Partition function of an Ising antiferromagnet on a random cubic graph

Spins σ = ±1 on sites a to j have H = −ΣJσσ′ over 15 bonds.
J = −1: ae, ah, ai, bd, bf, bg, cf, cg, cj, de, dh, ej, fi, gh, ij
Bound ln Z at kT = 1.

Bounds are rounded outwards (lower ones down, upper ones up), and the gaps between them come from the printed numbers.

As a trial state, keep only the tree ah, bd, bf, bg, cf, de, dh, fi, ij. Correlations multiply along it, with t = tanh(1) = 0.7616, so the other bonds' J⟨σσ⟩ are: ae via hd, t³; ai via hdbf, t⁵; cg via fb, t³; cj via fi, t³; ej via dbfi, t⁵; gh via bd, t³. Gibbs–Bogoliubov adds (4t³ + 2t⁵)/T to 10 ln 2 + 9 ln cosh(1), so ln Z ≥ 13.114. Retuning the tree's correlations gives 15.707, with dh moving most, to −0.999.

If a random tree contains each bond with probability ρ, then H is the mean of tree models with couplings J/ρ, and convexity bounds ln Z from above. With the two trees
ae, ah, ai, bf, bg, cg, de, fi, ij
ai, bd, cf, cj, de, dh, ej, gh, ij
equally likely, ln Z ≤ 10 ln 2 + 6 ln cosh(2) + 3 ln cosh(1) ≤ 16.183. Over all 1,815 spanning trees, ρ is the effective resistance: 19/33 on ae, bg, cf, dh, ij; 101/165 on ah, ai, bd, bf, cg, cj, de, ej, fi, gh. That gives 16.010.

Any n sites can hold Σρ ≤ n − 1, and within that limit the best ρ evens out |J|/ρ. The densest part is the whole graph, with Σ|J| = 15 for nine tree bonds. So ln Z ≤ 10 ln 2 + 9 ln cosh(5/3) ≤ 16.009, whatever the signs.

Splitting Z by the relative signs of some spins merges them into one, which feels the sum of their fields. Each line bounds one branch's ln Z with its own best ρ, after any constant ΣJσσ′/T among the merged spins.
a = d: field −b − 2e − 2h − i; 9 ln 2 + 2 ln cosh(2) + 6 ln cosh(11/6) ≤ 15.881
a = −d: field b − i; 9 ln 2 + 6 ln cosh(3/2) + 2 ln cosh(1) ≤ 12.239
a = d = f: field −2b − c − 2e − 2h − 2i; 8 ln 2 + 7 ln cosh(15/7) ≤ 15.789
a = d = −f: field c − 2e − 2h; 8 ln 2 + 2 ln cosh(2) + 3 ln cosh(5/3) + 2 ln cosh(1) ≤ 12.089
a = −d = f: field −c − 2i; 8 ln 2 + ln cosh(2) + 2 ln cosh(3/2) + 4 ln cosh(1) ≤ 10.317
a = −d = −f: field 2b + c; 8 ln 2 + ln cosh(2) + 2 ln cosh(3/2) + 4 ln cosh(1) ≤ 10.317
a = d = f = g: field −3b − 2c − 2e − 3h − 2i; 7 ln 2 + 2 ln cosh(3) + 4 ln cosh(9/4) ≤ 15.7423
a = d = f = −g: field −b − 2e − h − 2i; 7 ln 2 + 3 ln cosh(2) + 3 ln cosh(1) ≤ 10.1284
a = d = −f = g: field −b − 2e − 3h; 7 ln 2 + ln cosh(3) + ln cosh(2) + 4 ln cosh(1) ≤ 10.2215
a = d = −f = −g: field b + 2c − 2e − h; 7 ln 2 + 3 ln cosh(2) + 3 ln cosh(1) ≤ 10.1284
a = −d = f = g: field −b − 2c − h − 2i; 7 ln 2 + 3 ln cosh(2) + 3 ln cosh(1) ≤ 10.1284
a = −d = f = −g: field b + h − 2i; 7 ln 2 + ln cosh(2) + 5 ln cosh(1) ≤ 8.3460
a = −d = −f = g: field b − h; 7 ln 2 + 5 ln cosh(1) ≤ 7.0210
a = −d = −f = −g: field 3b + 2c + h; 7 ln 2 + ln cosh(3) + ln cosh(2) + 4 ln cosh(1) ≤ 10.2215
The table sums Z over these branches and those of further splits, giving each its own retuned tree for the lower bound. The spins are picked greedily for the upper bound, in an untimed search. Gaps are relative to ln Z − 10 ln 2, which by enumeration is 8.795.
spins merged | ln Z ≥ | ln Z ≤ | gap | time
ad | 15.720 | 15.907 | 2.1% | 0.07 s
adf | 15.723 | 15.822 | 1.1% | 0.1 s
adfg | 15.725 | 15.762 | 0.42% | 0.1 s
adfgj | 15.726 | 15.727 | 0.011% | 0.03 s

Of five rings of 4 bonds, none is frustrated. Enumeration gives the levels −15 (×2), −9 (×20), −7 (×40), −5 (×80), … and ln Z = 15.726. Bethe's choice ρ = 1 gives 13.438, which the bounds already show to be too low. At other temperatures, without branching, ln Z is bounded as follows.
T | tree ≥ | exact | reweighted ≤
4 | 7.22 | 7.42 | 7.70
2 | 8.61 | 9.10 | 9.76
1/2 | 30.69 | 30.69 | 30.71
1/4 | 60.69 | 60.69 | 60.70